A static Holstein distortion of the spinless t–V model on the dimerized chain at n = 1/2

Spinless fermions move on an infinite one-dimensional lattice with sites A and B in each cell. Each cell's bonds, with the far end's cell offset in brackets, are of two types:
  α (strong): A–B, with t = 1, V = 6
  β (weak): B–A(1), with t = 0.8, V = 4.8
Each site has two bonds.

  H = Σ_bonds [−t T_ij + V q_i q_j],

with T_ij = c†_i c_j + h.c. and q_i = n_i − ½. There are n = 1/2 fermions per site, or 1 per cell, and e is the ground-state energy per site. A static distortion adds u n_i to H on A, and subtracts it on B, at an elastic cost Ku² per site, with |u| ≤ 4. For which K does the minimum of Φ = e(u) + Ku² provably lie at u ≠ 0, and where?

Bounds on e, Φ and |u| are rounded outwards (lower ones down, upper ones up), and the limits on K down. Gaps come from the printed numbers.

Lower bounds come from Anderson's argument. In a symmetry-averaged state equivalent terms have equal means, so one cell of H − μ Σ q_i has the same mean as any cluster operator h with the same total coefficient for each type of term. That mean is at least the lowest level of h over all particle numbers. All sites are equivalent. At u ≠ 0 only the symmetries that keep the distortion count, so some types split. The coefficients are optimized on the sites A0 B0 A1 B1 A2 B2, and then on A0 B0 A1 B1 A2 B2 A3 B3 A4 B4 A5 B5 A6, in 2 s a point. Sites are named by position, so B1 is site B of cell 1. Upper bounds are from matrix-product states of bond dimension up to 29. The gap between the two is given relative to the energy 1.5049 that the undistorted trial state gains over uncorrelated sites, filled at random. At u = 0 these have energy 0.

At u = 0, with sites numbered from 1 as listed, the coefficients on six sites round to
  h = −0.37(T_12 + T_56)/2 − 0.63 T_34 − 0.8(T_23 + T_45)/2 + 1.07(q_1 q_2 + q_5 q_6)/2 + 4.93 q_3 q_4 + 4.8(q_2 q_3 + q_4 q_5)/2.
With 0, 1, 2, … fermions the lowest levels are about 2.70, −1.65, −2.83, −3.080, −2.83, −1.65, 2.70. The proved minimum gives e ≥ −3.0799/2 ≥ −1.5400.

At u = 2, the coefficients on six sites, at μ = −0.439, round to
  h = −0.04 T_12 − 0.835 T_34 − 0.125 T_56 − 0.387 T_23 − 0.413 T_45 + 1.574 q_1 q_2 + 2.892 q_3 q_4 + 1.534 q_5 q_6 + 2.291 q_2 q_3 + 2.509 q_4 q_5 − 0.778 q_1 + 2.604 q_3 + 0.613 q_5 + 0.007 q_2 − 2.331 q_4 + 0.763 q_6.
The levels are about 2.26, −2.95, −4.869, −4.874, −4.875, −2.24, 3.14. The proved minimum gives e ≥ −4.8748/2 = −2.4374. A separate certificate, not shown, has less rounded coefficients, and its own minimum over all particle numbers gives −2.4373.

The table's other lower bounds, including all those on 13 sites, come from separate certificates that are not shown. Unless stated otherwise, what follows uses the better lower bound in each row.
u | lower bound, 6 sites | lower bound, 13 sites | upper bound | gap
0 | −1.5400 | −1.5077 | −1.5049 | 0.19%
0.25 | −1.6186 | −1.6151 | – | –
0.5 | −1.7295 | −1.7284 | −1.7283 | 0.0066%
1 | −1.9609 | −1.9608 | −1.9606 | 0.013%
1.5 | −2.1976 | −2.1975 | −2.1974 | 0.0066%
2 | −2.4373 | −2.4372 | −2.4371 | 0.0066%
2.5 | −2.6789 | −2.6789 | −2.6787 | 0.013%
3 | −2.9220 | −2.9220 | −2.9219 | 0.0066%
4 | −3.4113 | −3.4114 | – | –

The lattice distorts if some trial state has Φ below the lower bound at u = 0:
  u = 0.5: (−1.5077 + 1.7283)/0.5² proves it for K < 0.882
  u = 1: (−1.5077 + 1.9606)/1² proves it for K < 0.452
  u = 1.5: (−1.5077 + 2.1974)/1.5² proves it for K < 0.306
  u = 2: (−1.5077 + 2.4371)/2² proves it for K < 0.232
  u = 2.5: (−1.5077 + 2.6787)/2.5² proves it for K < 0.187
  u = 3: (−1.5077 + 2.9219)/3² proves it for K < 0.157
So u ≠ 0 for every K < 0.882. The bound from six sites would reach K < 0.753. If the trial energy at u = 0 were exact, the limit would be 0.893.

A symmetry reverses u, and e is concave in u since H is linear in it. So between grid points e lies above the chords of the lower bounds. At K = 0.71 the best trial state has Φ ≤ −1.7283 + 0.71 × 0.5² ≤ −1.5508.
range of u | slope of the chord | Φ is at least | verdict
0 to 0.25 | −0.4296 | −1.5708 | possible
0.25 to 0.5 | −0.4532 | −1.5742 | possible
0.5 to 1 | −0.4648 | −1.5509 | possible
1 to 1.5 | −0.4734 | −1.2508 | excluded
1.5 to 2 | −0.4794 | −0.6000 | excluded
2 to 2.5 | −0.4834 | 0.4028 | excluded
2.5 to 3 | −0.4862 | 1.7586 | excluded
3 to 4 | −0.4893 | 3.4680 | excluded
Solving for the crossings, and rounding outwards, leaves 0.12 ≤ |u| ≤ 0.51.

At K = 0.49, u = 0.5 gives Φ ≤ −1.6058, which leaves 0.42 ≤ |u| ≤ 0.51. At K = 1, u = 0 gives Φ ≤ −1.5049, which leaves |u| ≤ 0.45. At K = 4, u = 0 gives Φ ≤ −1.5049, which leaves |u| ≤ 0.12.